Weighted cluster bounds for the Kondo lattice model on a two-dimensional net with four-rings and three sites per cell at n = 2/3

Spin-½ electrons move on an infinite two-dimensional lattice with sites A, B and C in each cell. Each site i also has a localized spin ½, labelled i′. Each cell's bonds, with the far end's cell offset in brackets, are of four types:
  α: A–B, B–C(1,1)
  β: A–C
  γ: A–A(1,0), C–C(1,0)
  δ: A–C(0,1)
Coordination numbers are 5 for A and C, and 2 for B.

  H = −Σ_bonds t T_ij + Σ_sites J_K S_i·S_i′,

with T_ij = Σ_σ (c†_iσ c_jσ + h.c.), n_i = n_i↑ + n_i↓ and S_i the spin at i. Here t = 1 and J_K = 4. There are n = 2/3 electrons per site, or 2 per cell, and e is the ground-state energy per site. How well do clusters of 2 to 5 sites, and stars, bound e from below?

Bounds are rounded outwards (lower ones down, upper ones up), and levels are rounded down unless marked “about”. Unless stated otherwise, gaps and percentages come from the printed numbers.

Single bonds. Sharing each site's terms equally among its bonds writes H − μ Σ n_i, with μ = −3.6, as a sum of two-site operators h.
  α, 2 per cell (1 = A, 2 = B): h = −T_12 + 0.8 S_1·S_1′ + 2 S_2·S_2′ + 0.72 n_1 + 1.8 n_2. With N = 0 to 4 electrons the lowest levels are 0, −0.6000, −0.2523, 1.3917 and 5.04.
  β, 1 per cell (1 = A, 2 = C): h = −T_12 + 0.8(S_1·S_1′ + S_2·S_2′) + 0.72(n_1 + n_2). The levels are 0, 0.52 − 0.2√39 ≥ −0.7290, −0.7413, 1.96 − 0.2√39 ≥ 0.7110 and 2.88.
  γ, 2 per cell (1 = A, 2 = A): the same h as β.
  δ, 1 per cell (1 = A, 2 = C): the same h as β.
A cell has ⟨Σ n_i⟩ = 2, so e ≥ [2 × (−0.6) − 0.7413 + 2 × (−0.7413) − 0.7413 − 3.6 × 2]/3 = −3.7884.

Stars. Give each site its own terms, with μ = −2.5, and half of each of its bonds. Its neighbours then enter through a single orbital 2, with hopping ½√(Σt²).
  A and C: Σt² = 5 × 1², so h = −√1.25 T_12 + 4 S_1·S_1′ + 2.5 n_1, with lowest levels 0, −0.25 − 0.25√21 ≥ −1.3957, −1.3553, 2.25 − 0.25√141 ≥ −0.7186 and 5 for N = 0 to 4.
  B: Σt² = 2 × 1², so h = −√0.5 T_12 + 4 S_1·S_1′ + 2.5 n_1, with lowest levels 0, −1, −0.9063, 2.25 − 0.25√129 ≥ −0.5895 and 5 for N = 0 to 4.
So e ≥ [2 × (−1.3957) − 1.0000 − 2.5 × 2]/3 ≥ −2.9305.

Upper bounds come from trial states. Uncorrelated sites, filled at random so as to minimize just the on-site terms, have energy −2. A Fermi sea among frozen local spins in a tripled cell (a net spin of 0.08 per site, densities that differ by up to 0.27 on equivalent sites) gives e ≤ −1.6790. Separate strips holding 5/6 of the bonds, in matrix-product states of bond dimension 120, give e ≤ −2.5573. A gap is the distance from a lower bound to −2.5573, relative to the energy −2 + 2.5573 = 0.5573 gained over the uncorrelated sites.

Anderson's clusters. Averaging a ground state over the lattice's symmetries keeps its energy and gives equivalent terms equal means. The equivalent sites are A ~ C. So if a cluster operator h has the same total coefficient, for each type of term, as one cell of H − μ Σ n_i, then 3e − 2μ = ⟨h⟩, which is at least the lowest level λ of h over all sectors of particle number and Sᶻ. Each bound has its own best μ, and a cluster's means refer to a mixture of the lowest states of h with the right density. Several clusters (I, II, …) may share h, and then their λ add. In equal sharing, each of them counts once for every symmetric copy that it has per cell. The table gives the lower bound on e when each total is shared equally, and when the shares are optimized. Sites are named by position, so B10 is site B of cell (1,0).
row | sites | shape | bonds | largest sector | equal weights | optimized | gap | seconds
(a) | A00 B00 C01; A00 C00 A10 | path; path | 1α 1δ; 1β 1γ | 56 | −3.5560 | −3.3492 | 142% | 0.1
(b) | A00 B00 C01 C11; A00 C00 A10 C10 | 4-ring; 4-ring | 2α 1γ 1δ; 2β 2γ | 346 | −3.0627 | −3.0567 | 90% | 0.4
(c) | A00 B00 C01 C11; A00 B00 C00 C11 | 4-ring; path | 2α 1γ 1δ; 2α 1β | 346 | −3.3754 | −3.1811 | 112% | 0.7
(d) | A00 B00 C00 A10 C11 | 4-ring, one dangling site | 2α 1β 1γ 1δ | 2252 | −3.1110 | −3.0099 | 81% | 2
With equal weights (d) loses to some smaller cluster. Optimized, (b) with 4 sites beats every equal-weight row. No row reaches the star bound.

Number the sites as listed, from 1. Row (a) has bonds α 12, δ 13 in I and β 12, γ 13 in II. Its optimized weights, at μ = −3.15, round to
  h on I = −2 T_12 − T_13 + 3 S_1·S_1′ + 0.04 S_3·S_3′ + 4 S_2·S_2′ + 2.03 n_1 + 0.21 n_3 + 3.15 n_2.
  h on II = −T_12 − 2 T_13 + 3.32 S_1·S_1′ + 0.12 S_2·S_2′ + 1.52 S_3·S_3′ + 2.44 n_1 + 0.27 n_2 + 1.35 n_3.
With 0, 1, 2, … electrons the lowest levels are about 0.00, −1.845, −1.872, −1.78, −0.75, 3.69, 10.78 on I; 0.00, −1.873, −1.876, −1.68, −0.94, 2.13, 8.12 on II. The proved minima give e ≥ [−1.8722 − 1.8757 − 3.15 × 2]/3 = −3.3493. A separate certificate, not shown, has less rounded coefficients, and its own minima over all particle numbers give −3.3492.

Row (b) has bonds α 12 24, γ 34, δ 13 in I and β 12 34, γ 13 24 in II. In its certificate, at μ = −2.6, h is the sum over rows of the coefficient times the average of the operators.
operators | equal share | mean at equal shares (uncertified) | optimized coefficient, rounded
T_ij on α bonds, total −2:
  I: T_12 | 1/2 | 0.58 | −1.02
  I: T_24 | 1/2 | 0.58 | −0.98
T_ij on γ bonds, total −2:
  I: T_34 | 1/2 | 0.80 | −0.95
  II: T_13, T_24 | 1/2 | 0.79 | −1.05
S_i·S_i′ on A and C, total 8:
  I: S_1·S_1′ | 1/5 | −0.41 | 1.58
  I: S_3·S_3′ | 1/5 | −0.38 | 1.54
  I: S_4·S_4′ | 1/5 | −0.41 | 1.45
  II: S_1·S_1′, S_2·S_2′, S_3·S_3′, S_4·S_4′ | 2/5 | −0.25 | 3.43
n_i on A and C, total 5.2:
  I: n_1 | 1/5 | 0.72 | 1.03
  I: n_3 | 1/5 | 0.70 | 1.07
  I: n_4 | 1/5 | 0.72 | 0.95
  II: n_1, n_2, n_3, n_4 | 2/5 | 0.50 | 2.15
The terms that leave no choice add −T_13 + 4 S_2·S_2′ + 2.6 n_2 on I; −(T_12 + T_34)/2 on II.
The levels are about 0.00, −1.75, −2.572, −2.570, −2.18, −0.37, 1.99, 5.26, 11.30 on I; 0.00, −0.92, −1.399, −1.399, −1.24, −0.32, 0.75, 2.31, 4.30 on II. The proved minima give e ≥ [−2.5720 − 1.3993 − 2.6 × 2]/3 = −3.0571. A separate certificate with less rounded coefficients gives −3.0567. Equal weights let ⟨n_4⟩ in I exceed ⟨n_1⟩ in II by 0.22, and the optimum brings both to about 0.65.

Reweighting (b) gains 0.0060, or 1.2% of its gap at equal weights. By the unrounded bounds of separate runs, reweighting only S_i·S_i′ gives 92% of that gain, only n_i gives 89% and only T_ij gives under 1%. Reweighting all but S_i·S_i′ gives 90%, all but n_i gives 95% and all but T_ij gives 95%.

The gap 0.4994 of (b) splits among the terms of H by the difference of their uncertified means:
term | coefficient per site | mean in the bound | in the best trial state | part of the gap
T_ij on α bonds | −2/3 | 0.605 | 0.481 | 0.083
T_ij on β bonds | −1/3 | 0.738 | 0.000 | 0.246
T_ij on γ bonds | −2/3 | 0.783 | 0.399 | 0.256
T_ij on δ bonds | −1/3 | 0.800 | 0.391 | 0.136
S_i·S_i′ on A and C | 8/3 | −0.360 | −0.440 | −0.213
S_i·S_i′ on B | 4/3 | −0.494 | −0.501 | −0.009

Result: −2.9305 ≤ e ≤ −2.5573, a gap of 67%. The lower bound comes from the stars, as worked above.